Do the charges −1, −0.95 and 0.95 bind at masses 1, 0.9 and 1/2?

In the 3D continuum (ħ = 1), three particles with masses 1, 0.9 and 1/2 and charges −1, −0.95 and 0.95 have
H = p₁²/2 + 5p₂²/9 + p₃² + 0.95/r₁₂ − 0.95/r₁₃ − 0.9025/r₂₃.
E is the bottom of the spectrum at zero total momentum.

Final and intermediate bounds are rounded outwards (lower ones down, upper ones up), with their coefficients rounded in the safe direction. Percentages come from the printed numbers.

1. The threshold. The atom 13 has reduced mass 1/3 and energy −361/2400 and the atom 23 has reduced mass 9/28 and energy −1172889/8960000, so binding means E < −361/2400 ≈ −0.15042. Far away, particle 2 feels 0.0475/r, so any binding has to come from short distances.

2. One exponential. Any state's mean energy bounds E from above. Put r₁₂ = x + y, r₁₃ = x + z, r₂₃ = y + z, with volume r₁₂r₁₃r₂₃ dx dy dz. For the weight exp(−αx − βy − γz), let Π = αβγ. In units of 1/Π³, the overlap (the integral of 1) is 2(α + β + γ)(αβ + αγ + βγ) − 4Π, and the integral of 1/r₁₂ is 2α²β² + (α + β + γ)Π. By parts, ψ = e^(−F) has ⟨p²⟩ = ⟨∇²F⟩/2. Between two exponentials with exponents a, b and a′, b′ at a particle, its p² gives (a + b)(a′ + b′) − (ab′ + a′b)(1 − cos θ), with θ the angle there, and the integral of 1 − cos θ₁ is 4α²(β + γ). Take ψ = exp(−13r₁₃/2 − r₂₃/2).
ψ² has (α, β, γ) = (13, 1, 14), Π = 182 and overlap 2·28·209 − 4·182 = 10976. 1/r₁₂ gives 2·13² + 5096 = 5434, 1/r₁₃ gives 2·182² + 5096 = 71344 and 1/r₂₃ gives 2·14² + 5096 = 5488.
Then p₁² gives (13/2)·71344 = 463736, p₂² gives (1/2)·5488 = 2744 and p₃² gives (13/2)·71344 + (1/2)·5488 = 466480. The kinetic energy is (1/2)·463736 + (5/9)·2744 + 466480 = 6298852/9 and the net attraction is −0.95·5434 + 0.95·71344 + 0.9025·5488 = 67567.42.
Multiplying the exponents by λ gives ⟨H⟩ ≤ 63.7639λ² − 6.15592λ. At λ ≈ 0.04827, E ≤ −6.15592²/(4·63.7639) ≤ −0.14857. That is 1.2% above −361/2400.

3. Two exponentials. Take ψ = φ + χ/2, with φ = exp(−15r₁₃ − r₂₃) and χ = exp(−5r₁₃ − 11r₂₃).
φ² has (α, β, γ) = (30, 2, 32), Π = 1920 and overlap 2·64·1084 − 4·1920 = 131072. 1/r₁₂ gives 2·60² + 122880 = 130080, 1/r₁₃ gives 2·960² + 122880 = 1966080 and 1/r₂₃ gives 2·64² + 122880 = 131072.
Then p₁² gives 15·1966080 = 29491200, p₂² gives 131072 and p₃² gives 15·1966080 + 131072 = 29622272. The kinetic energy is (1/2)·29491200 + (5/9)·131072 + 29622272 = 399966208/9 and the net attraction is −0.95·130080 + 0.95·1966080 + 0.9025·131072 = 1862492.48.
φχ has (α, β, γ) = (20, 12, 32), Π = 7680 and overlap 2·64·1264 − 4·7680 = 131072. 1/r₁₂ gives 2·240² + 491520 = 606720, 1/r₁₃ gives 2·640² + 491520 = 1310720 and 1/r₂₃ gives 2·384² + 491520 = 786432. The three 1 − cos θ give 70400, 29952 and 131072.
Then p₁² gives 75·131072 = 9830400, p₂² gives 11·131072 = 1441792 and p₃² gives 256·131072 − 170·131072 = 11272192. The kinetic energy is (1/2)·9830400 + (5/9)·1441792 + 11272192 = 152895488/9 and the net attraction is −0.95·606720 + 0.95·1310720 + 0.9025·786432 = 1378554.88.
χ² has (α, β, γ) = (10, 22, 32), Π = 7040 and overlap 2·64·1244 − 4·7040 = 131072. 1/r₁₂ gives 2·220² + 450560 = 547360, 1/r₁₃ gives 2·320² + 450560 = 655360 and 1/r₂₃ gives 2·704² + 450560 = 1441792.
Then p₁² gives 5·655360 = 3276800, p₂² gives 11·1441792 = 15859712 and p₃² gives 5·655360 + 11·1441792 = 19136512. The kinetic energy is (1/2)·3276800 + (5/9)·15859712 + 19136512 = 266272768/9 and the net attraction is −0.95·547360 + 0.95·655360 + 0.9025·1441792 = 1403817.28.
Relative to φ², the other two have the weights (1/4)³ = 1/64 and (1/4)·(3/11)³ = 27/5324. The sums are about 133784.7 for the norm, 44856170 for the kinetic energy and 1891152 for the attraction.
Multiplying the exponents by λ gives ⟨H⟩ ≤ 335.287λ² − 14.1357λ. At λ ≈ 0.02108, E ≤ −14.1357²/(4·335.287) ≤ −0.14899.

Result: E ≤ −361/2400, the threshold itself. The trial states reach only −0.14899, so they fail to prove binding. Their failure doesn't prove its absence.

Second case. Three particles with masses 1, 0.9 and 1/2 and charges −1, −1.2 and 0.95 have
H = p₁²/2 + 5p₂²/9 + p₃² + 1.2/r₁₂ − 0.95/r₁₃ − 1.14/r₂₃.

1. The threshold. The atom 13 has reduced mass 1/3 and energy −361/2400 and the atom 23 has reduced mass 9/28 and energy −29241/140000, so binding means E < −29241/140000 ≈ −0.20886. Far away, particle 1 feels 1/(4r), so any binding has to come from short distances.

2. One exponential. Take ψ = exp(−r₁₃/2 − 13r₂₃/2).
ψ² has (α, β, γ) = (1, 13, 14), Π = 182 and overlap 2·28·209 − 4·182 = 10976. 1/r₁₂ gives 2·13² + 5096 = 5434, 1/r₁₃ gives 2·14² + 5096 = 5488 and 1/r₂₃ gives 2·182² + 5096 = 71344.
Then p₁² gives (1/2)·5488 = 2744, p₂² gives (13/2)·71344 = 463736 and p₃² gives (1/2)·5488 + (13/2)·71344 = 466480. The kinetic energy is (1/2)·2744 + (5/9)·463736 + 466480 = 6529348/9 and the net attraction is −1.2·5434 + 0.95·5488 + 1.14·71344 = 80024.96.
Multiplying the exponents by λ gives ⟨H⟩ ≤ 66.0973λ² − 7.29090λ. At λ ≈ 0.05515, E ≤ −7.29090²/(4·66.0973) ≤ −0.20105. That is 3.7% above −29241/140000.

3. Two exponentials. Take ψ = φ + χ/3, with φ = exp(−r₁₂ − 15r₂₃) and χ = exp(r₁₂ − 2r₁₃ − 14r₂₃).
φ² has (α, β, γ) = (2, 32, 30), Π = 1920 and overlap 2·64·1084 − 4·1920 = 131072. 1/r₁₂ gives 2·64² + 122880 = 131072, 1/r₁₃ gives 2·60² + 122880 = 130080 and 1/r₂₃ gives 2·960² + 122880 = 1966080.
Then p₁² gives 131072, p₂² gives 131072 + 15·1966080 = 29622272 and p₃² gives 15·1966080 = 29491200. The kinetic energy is (1/2)·131072 + (5/9)·29622272 + 29491200 = 414121984/9 and the net attraction is −1.2·131072 + 0.95·130080 + 1.14·1966080 = 2207620.8.
φχ has (α, β, γ) = (2, 29, 31), Π = 1798 and overlap 2·62·1019 − 4·1798 = 119164. 1/r₁₂ gives 2·58² + 111476 = 118204, 1/r₁₃ gives 2·62² + 111476 = 119164 and 1/r₂₃ gives 2·899² + 111476 = 1727878. The three 1 − cos θ give 960, 111012 and 119164.
Then p₁² gives 119164 − 2·960 = 117244, p₂² gives 208·119164 + 111012 = 24897124 and p₃² gives 240·119164 − 30·119164 = 25024440. The kinetic energy is (1/2)·117244 + (5/9)·24897124 + 25024440 = 350233178/9 and the net attraction is −1.2·118204 + 0.95·119164 + 1.14·1727878 = 1941141.92.
χ² has (α, β, γ) = (2, 26, 32), Π = 1664 and overlap 2·60·948 − 4·1664 = 107104. 1/r₁₂ gives 2·52² + 99840 = 105248, 1/r₁₃ gives 2·64² + 99840 = 108032 and 1/r₂₃ gives 2·832² + 99840 = 1484288.
Then p₁² gives −105248 + 2·108032 = 110816, p₂² gives −105248 + 14·1484288 = 20674784 and p₃² gives 2·108032 + 14·1484288 = 20996096. The kinetic energy is (1/2)·110816 + (5/9)·20674784 + 20996096 = 292837456/9 and the net attraction is −1.2·105248 + 0.95·108032 + 1.14·1484288 = 1668421.12.
Relative to φ², the other two have the weights (2/3)·(960/899)³ ≈ 0.81178938 and (1/9)·(15/13)³ ≈ 0.17068730. The sums are about 246089.4 for the norm, 83157910 for the kinetic energy and 4068197 for the attraction.
Multiplying the exponents by λ gives ⟨H⟩ ≤ 337.918λ² − 16.5313λ. At λ ≈ 0.02446, E ≤ −16.5313²/(4·337.918) ≤ −0.20218.

Result: E ≤ −29241/140000, the threshold itself. The trial states reach only −0.20218, so they fail to prove binding. Their failure doesn't prove its absence.